A Delsarte–Yudin test of a cyclic code of length 12 and dimension 6 over GF(2) as a ground state of 1/r⁴ on S¹¹

N = 64 classical particles lie on the unit sphere in ℝ¹², and r is the chord between two. The energy E sums 1/r⁴ over all 2016 pairs, and E₀ is its minimum. The candidate is the sequences of length 12 over GF(2) that obey the linear recurrence with characteristic polynomial z⁶ + z⁵ + z⁴ + z² + z + 1, with each symbol replaced by ±1 and the whole vector normalized.

Bounds are rounded outwards (lower ones down, upper ones up). Unlike other decimals, differences from a bound (also as percentages) use its printed value.

Words that differ in w places have the inner product 1 − (1/6)w. The code is linear, and listing it gives each word's partners as 4 at w = 3, 3 at w = 4, 12 at w = 5, 24 at w = 6, 12 at w = 7, 3 at w = 8, 4 at w = 9, 1 at w = 12.

With t = x·y = 1 − r²/2, a pair has f(t) = 1/(2 − 2t)². The zonal polynomials of S¹¹ are P₁ = t, P₂ = (12t² − 1)/11, P₃ = (14t³ − 3t)/11, P₄ = (224t⁴ − 84t² + 3)/143, … Decimals are calculated from unrounded values, and then rounded.
t | partners n | f | P₂ | P₃ | P₄
−1 | 1 | 1/16 | 1 | −1 | 1
−1/2 | 4 | 1/9 | 2/11 | −1/44 | −4/143
−1/3 | 3 | 9/64 | 1/33 | 13/297 | −289/11583
−1/6 | 12 | 9/49 | −2/33 | 47/1188 | 68/11583
0 | 24 | 1/4 | −1/11 | 0 | 3/143
1/6 | 12 | 9/25 | −2/33 | −47/1188 | 68/11583
1/3 | 3 | 9/16 | 1/33 | −13/297 | −289/11583
1/2 | 4 | 1 | 2/11 | 1/44 | −4/143
So E/N = ½ Σ n f = 9.5702. The candidate's structure factors S_k = 1 + Σ n P_k are S₁ = 0, S₂ = 0, S₃ = 0, S₄ = 8768/3861, so it's a 3-design. Any configuration's S_k are sums of squares, and for h = Σ c_k P_k,
2E/N = 64c₀ − h(1) + Σ n (f − h) + Σ_(k≥1) c_k S_k.
A bound needs h ≤ f and c₁, c₂, … ≥ 0.

In an ideal 3-design, the 63 partners would have Σt = −1, Σt² = 13/3, Σt³ = −1. Gauss quadrature puts them at the roots of 153t² + 33t − 10, that is at −0.3853, 0.1696, with weights 21.06, 41.94. Let h touch f nearby. The divided differences of f at −2/5, −2/5, 1/5, 1/5 are
order 0: 25/196, 25/196, 25/64, 25/64
order 1: 125/686, 1375/3136, 125/128
order 2: 9375/21952, 5625/6272
order 3: 34375/43904
Newton's products expand as
t + 2/5 = 2/5 + P₁
(t + 2/5)² = 73/300 + (4/5) P₁ + (11/12) P₂
(t + 2/5)²(t − 1/5) = 9/500 + (3/14) P₁ + (11/20) P₂ + (11/14) P₃
So h = 55925/175616 + (425125/614656) P₁ + (20625/25088) P₂ + (378125/614656) P₃. The slack f − h = (625/43904)(t + 2/5)²(t − 1/5)²(69 − 55t)/(1 − t)² is nonnegative on [−1, 1). Hence E₀/N ≥ (64c₀ − h(1))/2 = (64 × 55925/175616 − 7675/3136)/2, and
8.966 ≤ E₀/N ≤ 9.571.

These bounds differ by 0.605, which is 36% of the 1.68 saved over random positions. Of the slack, 19.0% comes from t = −1, 1.0% from t = −1/2, 0.2% from t = −1/3, 5.9% from t = −1/6, 12.5% from t = 0, 0.4% from t = 1/6, 3.9% from t = 1/3 and 57.1% from t = 1/2. The candidate is not a ground state: numerical descent reaches a verified E/N ≤ 9.019, which is below the candidate's E/N by 0.551, or 91% of the gap. So 8.966 ≤ E₀/N ≤ 9.019.

Lower degrees give 7.6 (degree 1, contacts at −0.016) and 8.3 (degree 2, contacts at −1, 0.054).